Squares of differential operators for a quartic dispersion

(a) On the line, with p = −i d/dx, let H = p⁴ + px²p − (1/2)p² + 4x². Enclose E₀, the infimum of ⟨H⟩.
(b) As in (a), with H = p⁴ + 2px²p − (1/2)p² + 4x².
(c) As in (a), with H = p⁴ + 3px²p − (1/2)p² + 4x².

Bounds are rounded outwards (lower ones down, upper ones up). Gaps and percentages come from the rounded numbers as printed.

(a) H is real, so take ψ real. Products are reduced by parts: ∫fψψ′ = −½∫f′ψ², ∫fψ′ψ″ = −½∫f′ψ′² and ∫fψψ″ = ∫(½f″ψ² − fψ′²).

The squares
  ‖ψ″ + (3/4)ψ‖² = ⟨p⁴ − (3/2)p² + 9/16⟩
  ‖xψ′‖² = ⟨px²p⟩
  ‖ψ′ + 2xψ‖² = ⟨p² + 4x² − 2⟩
add up to ⟨H − 23/16⟩, so E₀ ≥ 23/16 > 1.437.

Mixing xψ′ into the squares does better:
  ‖ψ″ + xψ′ + (6/5)ψ‖² = ⟨p⁴ + px²p − (17/5)p² + 6/25⟩
  (29/10)‖ψ′ + (34/29)xψ‖² = ⟨(29/10)p² + (578/145)x² − 17/5⟩
  (2/145)‖xψ‖² = ⟨(2/145)x²⟩
These add up to ⟨H − 79/25⟩, so E₀ ≥ 79/25 = 3.16.

The state e^(−5x²/8) has ⟨p⁴⟩ = 75/64, ⟨px²p⟩ = 3/4, ⟨p²⟩ = 5/8 and ⟨x²⟩ = 2/5, so E₀ ≤ 75/64 + 3/4 − 5/16 + 8/5 = 1027/320 < 3.210.

So 3.160 ≤ E₀ ≤ 3.210, a gap of 1.8% of the height above the least value of H's Weyl symbol (2.75). Numerically (uncertified) E₀ ≈ 3.1898. On the same scale the lower bounds 1.437 and 3.160 miss it by 64% and 1.1%, and the upper by 0.73%.

(b) The squares
  ‖ψ″ + (3/4)ψ‖² = ⟨p⁴ − (3/2)p² + 9/16⟩
  2‖xψ′‖² = ⟨2px²p⟩
  ‖ψ′ + 2xψ‖² = ⟨p² + 4x² − 2⟩
add up to ⟨H − 23/16⟩, so E₀ ≥ 23/16 > 1.437.

Mixing xψ′ into the squares does better:
  ‖ψ″ + (7/5)xψ′ + (6/5)ψ‖² = ⟨p⁴ + (49/25)px²p − (19/5)p² − 6/25⟩
  (1/25)‖xψ′ + (1/2)ψ‖² = ⟨(1/25)px²p − 1/100⟩
  (33/10)‖ψ′ + (12/11)xψ‖² = ⟨(33/10)p² + (216/55)x² − 18/5⟩
  (4/55)‖xψ‖² = ⟨(4/55)x²⟩
These add up to ⟨H − 77/20⟩, so E₀ ≥ 77/20 = 3.85.

The state e^(−5x²/8) has ⟨p⁴⟩ = 75/64, ⟨px²p⟩ = 3/4, ⟨p²⟩ = 5/8 and ⟨x²⟩ = 2/5, so E₀ ≤ 75/64 + 3/2 − 5/16 + 8/5 = 1267/320 < 3.960.

So 3.850 ≤ E₀ ≤ 3.960, a gap of 3.7% of the height above the least value of H's Weyl symbol (2.99). Numerically (uncertified) E₀ ≈ 3.9324. On the same scale the lower bounds 1.437 and 3.850 miss it by 83% and 2.8%, and the upper by 0.92%.

(c) The squares
  ‖ψ″ + (3/4)ψ‖² = ⟨p⁴ − (3/2)p² + 9/16⟩
  3‖xψ′‖² = ⟨3px²p⟩
  ‖ψ′ + 2xψ‖² = ⟨p² + 4x² − 2⟩
add up to ⟨H − 23/16⟩, so E₀ ≥ 23/16 > 1.437.

Mixing xψ′ into the squares does better:
  ‖ψ″ + (17/10)xψ′ + (7/5)ψ‖² = ⟨p⁴ + (289/100)px²p − (9/2)p² − 21/50⟩
  (11/100)‖xψ′ + (2/11)ψ‖² = ⟨(11/100)px²p − 9/550⟩
  4‖ψ′ + xψ‖² = ⟨4p² + 4x² − 4⟩
These add up to ⟨H − 244/55⟩, so E₀ ≥ 244/55 > 4.436.

The state e^(−5x²/8) has ⟨p⁴⟩ = 75/64, ⟨px²p⟩ = 3/4, ⟨p²⟩ = 5/8 and ⟨x²⟩ = 2/5, so E₀ ≤ 75/64 + 9/4 − 5/16 + 8/5 = 1507/320 < 4.710.

So 4.436 ≤ E₀ ≤ 4.710, a gap of 8.6% of the height above the least value of H's Weyl symbol (3.19). Numerically (uncertified) E₀ ≈ 4.6322. On the same scale the lower bounds 1.437 and 4.436 miss it by 100% and 6.2%, and the upper by 2.4%.